Anticommutation bounds for Ising bonds with mixed axes on a 9-site fragment of the face-centred cubic lattice

With Pauli matrices X, Y, Z on 9 sites, H is the sum of
−3XᵢXⱼ on i–j = 4–5, 4–7, 4–8, 5–6, 5–7, 5–8, 6–8, 7–8, 7–9, 8–9
−ZᵢZⱼ on i–j = 1–2, 1–3, 1–4, 2–3, 2–4, 3–4
Bound its lowest eigenvalue E₀.

Bounds, including those on the stars' eigenvalues, are rounded outwards (lower ones down, upper ones up). Percentages come from the printed bounds.

The 16 terms alone give E₀ ≥ −10×3 − 6×1 = −36. If strings P anticommute in pairs, (Σ cP)² = Σ c². Split H into such groups, and add up their minima:
  −3X₄X₅ − Z₃Z₄ ≥ −√10
  −3X₄X₇ − Z₂Z₄ ≥ −√10
  −3X₄X₈ − Z₁Z₄ ≥ −√10
  the 10 terms left, one by one, ≥ −24
So E₀ ≥ −3×√10 − 7×3 − 3×1 ≥ −33.4869.

Or split H into stars, each with half of each of one site's bonds. Their lowest eigenvalues are at least −1.5 for {1,2,3}, −4.744 for {4}, −6 for {5,7}, −3 for {6,9} and −7.5 for {8}, so E₀ ≥ −34.744.

From above, take a stabilizer state with X₄X₅ = X₄X₇ = X₄X₈ = X₅X₆ = X₇X₉ = Z₁Z₂ = Z₁Z₃ = +1. Then X₅X₇ = X₄X₅·X₄X₇ = +1, X₅X₈ = X₄X₅·X₄X₈ = +1, X₆X₈ = X₄X₅·X₄X₈·X₅X₆ = +1, X₇X₈ = X₄X₇·X₄X₈ = +1, X₈X₉ = X₄X₇·X₄X₈·X₇X₉ = +1 and Z₂Z₃ = Z₁Z₂·Z₁Z₃ = +1. The other 3 terms average 0, as each anticommutes with one of these (Z₁Z₄ with X₄X₅, Z₂Z₄ with X₄X₅, Z₃Z₄ with X₄X₅). So E₀ ≤ −10×3 − 3×1 = −33.

Diagonalization certifies −33.48684 ≤ E₀ ≤ −33.48683. Relative to that upper bound, the groups are <0.001% off, the stars 3.8% and the stabilizer state 1.5%. A moment bound minimizes ⟨H⟩ requiring only ⟨O†O⟩ ≥ 0, for O in the span of 1 and:
  the 27 single Paulis (11 moments after symmetry): no gain over −36
  the 16 terms, knowing only which anticommute (Lovász): E₀ ≥ −33.4869, <0.001% off
  the terms, with their true products (29 moments): E₀ ≥ −33.4869, <0.001% off
  + all strings on a site or bond (29 moments): E₀ ≥ −33.4869, <0.001% off
  + products of touching terms (36 moments): E₀ ≥ −33.4869, <0.001% off
  + products of any two terms (59 moments, 0.2 s): E₀ ≥ −33.4869, <0.001% off

Uncertified means of each type of term:
term | Lovász | last relaxation | a ground state
XX | 0.985 | 0.985 | 0.985
ZZ | 0.658 | 0.658 | 0.658